Casimir bounds for Ni₁₀Cr₆ as a pair of 8-rings joined by one bond

Sites 1, 3, 4, 6, 7, 9, 11, 12, 14, 15 are Ni²⁺ (s = 1); sites 2, 5, 8, 10, 13, 16 are Cr³⁺ (s = 3/2). H = Σ J Sᵢ·Sⱼ over 17 bonds (model values, cm⁻¹):
J = 20 on 1–2, 1–8, 4–5, 5–6, 9–10, 9–16, 12–13, 13–14
J = 12 on 2–3, 7–8, 10–11, 15–16
J = 4 on 3–4, 6–7, 11–12, 14–15
J = −4 on 1–9
Bound E₀, the lowest of its 2.4×10⁸ energies, by splitting H into solvable pieces.

Bounds are rounded outwards (lower ones down, upper ones up). Gaps, the slack and its shares come from the printed numbers.

If H is a sum of pieces, E₀ is at least the sum of their lowest eigenvalues. S(A) sums the spins on the sites A, so S(A)² = Σ s(s+1) + 2Σ Sᵢ·Sⱼ. Two such spins of sizes a and b, coupled to c (written a ⊗ b → c), have S(A)·S(B) = [c(c+1) − a(a+1) − b(b+1)]/2. Images are under the 8 symmetries generated by (10 16)(11 15)(12 14), (2 8)(3 7)(4 6) and (1 9)(2 10)(3 11)(4 12)(5 13)(6 14)(7 15)(8 16).

Minimizing each bond, E₀ ≥ −8×20×1×(3/2 + 1) − 4×1×1 − 4×12×1×(3/2 + 1) − 4×4×1×(1 + 1) = −556. That would need S₁·S(2,8) = −2×2.5 = −5, below its minimum −4.

A star is a site with some of its neighbours. A linear program shares the couplings among stars:
  12 S₁·S(2,8) ≥ −12×1×(3 + 1) = −48; likewise S₉·S(10,16)
  8 S₂·S(1,3) ≥ −8×(3/2)×(2 + 1) = −36; likewise S₈·S(1,7), S₁₀·S(9,11) and S₁₆·S(9,15)
  4 S₃·S(2,4) ≥ −4×1×(5/2 + 1) = −14; likewise S₇·S(6,8), S₁₁·S(10,12) and S₁₅·S(14,16)
  20 S₅·S(4,6) ≥ −20×(3/2)×(2 + 1) = −90; likewise S₁₃·S(12,14)
  −4 S₁·S₉ ≥ −4×1×1 = −4
Pairs in several pieces get their full J: 12 + 8 = 20 on 1–2; 8 + 4 = 12 on 2–3 (and pairs equivalent by symmetry). So E₀ ≥ −2×48 − 4×36 − 4×14 − 2×90 − 4 = −480.

Any state's mean energy bounds E₀ from above. A collinear state with 2, 4, 6, 8, 10, 12, 14, 16 down satisfies every bond and gives −8×30 − 4×18 − 5×4 = −332. In a coupled state Sᵢ acts as gᵢS(A) (projection theorem), with g = 1 at first. Joining A to B adds the energy K times the product S(A)·S(B), where K = Σ J gᵢgⱼ over the bonds between them:
  Align S(2,8) to 3: g = 1/2.
  Align S(3,7) to 2: g = 1/2.
  Align S(4,6) to 2: g = 1/2.
  Align S(9,15) to 2: g = 1/2.
  Align S(12,14) to 2: g = 1/2.
  S₁ with S(2,8), 1 ⊗ 3 → 2: product (6 − 2 − 12)/2 = −4, K = 2×20×(1/2) = 20, energy −80; g scales by (2 − 4)/6 = −1/3 and 4/3.
  S(12,14) with S₁₃, 2 ⊗ 3/2 → 1/2: product (0.75 − 6 − 3.75)/2 = −4.5, K = 2×20×(1/2) = 20, energy −90; g scales by (6 − 4.5)/0.75 = 2 and −1.
  S(4,6) with S₅, 2 ⊗ 3/2 → 1/2: product (0.75 − 6 − 3.75)/2 = −4.5, K = 2×20×(1/2) = 20, energy −90; g scales by (6 − 4.5)/0.75 = 2 and −1.
  S₁₀ with S(12,13,14), 3/2 ⊗ 1/2 → 2: product (6 − 3.75 − 0.75)/2 = 0.75, K = 0, energy 0; g scales by (3.75 + 0.75)/6 = 3/4 and 1/4.
  S(1,2,8) with S(4,5,6), 2 ⊗ 1/2 → 5/2: product (8.75 − 6 − 0.75)/2 = 1, K = 0, energy 0; g scales by (6 + 1)/8.75 = 4/5 and 1/5.
  S(10,12,13,14) with S₁₁, 2 ⊗ 1 → 1: product (2 − 6 − 2)/2 = −3, K = 12×(3/4) + 4×(1/4) = 10, energy −30; g scales by (6 − 3)/2 = 3/2 and −1/2.
  S(1,2,4,5,6,8) with S(3,7), 5/2 ⊗ 2 → 1/2: product (0.75 − 8.75 − 6)/2 = −7, K = 2×12×(1/2)×(8/15) + 2×4×(1/5)×(1/2) = 7.2, energy −50.4; g scales by (8.75 − 7)/0.75 = 7/3 and −4/3.
  S(10…14) with S₁₆, 1 ⊗ 3/2 → 5/2: product (8.75 − 2 − 3.75)/2 = 1.5, K = 0, energy 0; g scales by (2 + 1.5)/8.75 = 2/5 and 3/5.
  S(9,15) with S(10…14,16), 2 ⊗ 5/2 → 1/2: product (0.75 − 6 − 8.75)/2 = −7, K = 20×(9/20)×(1/2) + 20×(1/2)×(3/5) + 4×(3/20)×(1/2) + 12×(1/2)×(3/5) = 14.4, energy −100.8; g scales by (6 − 7)/0.75 = −4/3 and 7/3.
  S(1…8) with S(9…16), 1/2 ⊗ 1/2 → 1: product (2 − 0.75 − 0.75)/2 = 0.25, K = −4×(−2/3)×(−28/45) = −224/135, energy −56/135.
So E₀ ≤ −80 − 2×90 − 30 − 50.4 − 100.8 − 56/135 < −441.61, with S = 1.

method | certified E₀ | relative gap to −455.17
17 bonds | ≥ −556.00 | 22%
+ 22 stars | ≥ −480.00 | 5.5%
+ mixtures of S(A)², S(B)², S(A)·S(B) on pairs, ≤ 6 connected sites, stars or bicliques (0.2 s) | ≥ −480.00 | 5.5%
SDP, ⟨O†O⟩ ≥ 0 for O linear in the spins (31 moments, <0.1 s) | ≥ −609.64 | 34%
SDP, O quadratic (1283 moments, 2 s) | ≥ −457.26 | 0.46%
collinear | ≤ −332.00 | 27%
coupled | ≤ −441.61 | 3.0%
matrix-product state (80 multiplets kept, S = 1, 2 s) | ≤ −455.17 | 0

Uncertified ⟨Sᵢ·Sⱼ⟩, averaged over images, in the matrix-product state (coupled state in brackets): −1.93 (−1.92) on 1–2, 0.27 (0.10) on 1–9, −2.28 (−2.02) on 2–3, −0.67 (−0.67) on 3–4, −2.24 (−2.25) on 4–5. The last split's slack, −455.17 + 480 = 24.83, divides among its pieces by how far their means in that state (from unrounded correlations) exceed their minima:
piece | mean | minimum | share with images
8 S₂·S(1,3) | −33.73 | −36 | 37%
4 S₃·S(2,4) | −11.83 | −14 | 35%
12 S₁·S(2,8) | −46.4 | −48 | 13%
−4 S₁·S₉ | −1.1 | −4 | 12%
20 S₅·S(4,6) | −89.55 | −90 | 4%
Rounding makes the shares total 101%.